The saturation field of a Heisenberg magnet on a graph of six sites and eleven bonds

Site i has spin sᵢ and spin vector Sᵢ (ħ = 1). When −BΣᵢ Sᵢᶻ is added, the fully polarized state is a ground state exactly when B ≥ B*. Enclose B* for
  (a) H = S₁·S₂ + S₁·S₃ + S₂·S₄ + S₂·S₅ + S₂·S₆ + S₃·S₄ + S₃·S₅ + S₃·S₆ + S₄·S₅ + S₄·S₆ + S₅·S₆, with all spins 1/2
  (b) H = 2S₁·S₂ + 2S₁·S₃ + S₂·S₄ + S₂·S₅ + S₂·S₆ + S₃·S₄ + S₃·S₅ + S₃·S₆ + 2S₄·S₅ + 2S₄·S₆ + 2S₅·S₆, with all spins 1/2
  (c) H = S₁·S₂ + S₁·S₃ + S₂·S₄ + S₂·S₅ + S₂·S₆ + S₃·S₄ + S₃·S₅ + S₃·S₆ + S₄·S₅ + S₄·S₆ + S₅·S₆, with spin 5/2 on sites 1, 2 and 3; 1/2 on sites 4, 5 and 6
  (d) H = S₁·S₂ + S₁·S₃ + S₂·S₄ + S₂·S₅ + S₂·S₆ + S₃·S₄ + S₃·S₅ + S₃·S₆ + S₄·S₅ + S₄·S₆ + S₅·S₆, with spin 1/2 on sites 1, 2 and 3; 1 on sites 4, 5 and 6

Bounds are rounded outwards (lower ones down, upper ones up). Percentages come from the rounded numbers as printed.

(a) Put nᵢ = sᵢ − Sᵢᶻ ≥ 0 and let J be the couplings. Counted from the polarized state, the energy is Σ Jnᵢnⱼ + Σ (B − Σⱼ Jsⱼ)nᵢ plus the transverse exchange. With |A|² = A†A, that exchange is the cross part of W/2, where
  W = (1/4)|4S₁⁺ + S₂⁺ + S₃⁺|² + (1/2)|S₂⁺ + S₃⁺ + 2S₄⁺ + S₅⁺ + S₆⁺|² + (1/6)|S₂⁺ + S₃⁺ + 3S₅⁺ + S₆⁺|² + (1/12)|S₂⁺ + S₃⁺ + 4S₆⁺|² + |S₂⁺ − S₃⁺|².
The rest of W is Σ κᵢSᵢ⁻Sᵢ⁺, and Sᵢ⁻Sᵢ⁺ = nᵢ(2sᵢ + 1 − nᵢ) ≤ 2sᵢnᵢ. Both W and Σ Jnᵢnⱼ are nonnegative and can be dropped. So no number of flips lowers the energy once B ≥ Σⱼ Jsⱼ + κᵢsᵢ at every site:
site | Σⱼ Jsⱼ | κᵢ | field
1 | 1 | 4 | 3
2 | 2 | 1/4 + 1/2 + 1/6 + 1/12 + 1 = 2 | 3
3 | 2 | 1/4 + 1/2 + 1/6 + 1/12 + 1 = 2 | 3
4 | 2 | 2 | 3
5 | 2 | 1/2 + 3/2 = 2 | 3
6 | 2 | 1/2 + 1/6 + 4/3 = 2 | 3
So B* ≤ 3.

One magnon, made by Σ uᵢSᵢ⁻, lowers the energy if B < Σ Jsᵢsⱼ(uᵢ − uⱼ)²/Σ sᵢuᵢ². With u = (−1, 2, 2, −1, −1, −1),
  B* ≥ [2·3²]/[2·1² + 2²] = 3. The bounds meet, so B* = 3.

(b) Now
  W = |2S₁⁺ + S₂⁺ + S₃⁺|² + (1/2)|2S₂⁺ − S₃⁺ + S₄⁺ + S₅⁺ + S₆⁺|² + (3/2)|S₃⁺ + S₄⁺ + S₅⁺ + S₆⁺|².
It is enough that B reach these fields:
site | Σⱼ Jsⱼ | κᵢ | field
1 | 2 | 4 | 4
2 | 5/2 | 1 + 2 = 3 | 4
3 | 5/2 | 1 + 1/2 + 3/2 = 3 | 4
4 | 3 | 1/2 + 3/2 = 2 | 4
5 | 3 | 1/2 + 3/2 = 2 | 4
6 | 3 | 1/2 + 3/2 = 2 | 4
So B* ≤ 4.

With u = (−1, 1, 1, 3, −2, −2),
  B* ≥ [(3/2)·2² + 3² + 5²]/[(3/2)·1² + (1/2)·3² + 2²] = 4. The bounds meet, so B* = 4.

(c) Now
  W = (1/40)|8S₁⁺ + 5S₂⁺ + 5S₃⁺|² + (1/6)|S₂⁺ + S₃⁺ + 6S₄⁺ + S₅⁺ + S₆⁺|² + (5/42)|S₂⁺ + S₃⁺ + 7S₅⁺ + S₆⁺|² + (5/56)|S₂⁺ + S₃⁺ + 8S₆⁺|² + |S₂⁺ − S₃⁺|².
It is enough that B reach these fields:
site | Σⱼ Jsⱼ | κᵢ | field
1 | 5 | 8/5 | 9
2 | 4 | 5/8 + 1/6 + 5/42 + 5/56 + 1 = 2 | 9
3 | 4 | 5/8 + 1/6 + 5/42 + 5/56 + 1 = 2 | 9
4 | 6 | 6 | 9
5 | 6 | 1/6 + 35/6 = 6 | 9
6 | 6 | 1/6 + 5/42 + 40/7 = 6 | 9
So B* ≤ 9.

With u = (4, −3, −3, 4, 4, 4),
  B* ≥ [20·7²]/[4·4² + 5·3²] = 980/109 ≥ 8.9908.

Hence 8.9908 ≤ B* ≤ 9, a gap of 0.10% of the lower bound. Numerically (uncertified) B* ≈ 9.00000, so the lower bound has all of the slack.

(d) Now
  W = (1/7)|7S₁⁺ + S₂⁺ + S₃⁺|² + (1/6)|2S₂⁺ + 2S₃⁺ + 3S₄⁺ + 2S₅⁺ + 2S₆⁺|² + (1/30)|2S₂⁺ + 2S₃⁺ + 5S₅⁺ + 2S₆⁺|² + (1/70)|2S₂⁺ + 2S₃⁺ + 7S₆⁺|² + |S₂⁺ − S₃⁺|².
It is enough that B reach these fields:
site | Σⱼ Jsⱼ | κᵢ | field
1 | 1 | 7 | 9/2
2 | 7/2 | 1/7 + 2/3 + 2/15 + 2/35 + 1 = 2 | 9/2
3 | 7/2 | 1/7 + 2/3 + 2/15 + 2/35 + 1 = 2 | 9/2
4 | 3 | 3/2 | 9/2
5 | 3 | 2/3 + 5/6 = 3/2 | 9/2
6 | 3 | 2/3 + 2/15 + 7/10 = 3/2 | 9/2
So B* ≤ 9/2.

With u = (−2, 6, 7, −2, −2, −2),
  B* ≥ [(7/4)·8² + (7/4)·9²]/[(7/2)·2² + (1/2)·6² + (1/2)·7²] = 1015/226 ≥ 4.4911.

Hence 4.4911 ≤ B* ≤ 4.5, a gap of 0.20% of the lower bound. Numerically B* ≈ 4.50000, so the lower bound has all of the slack.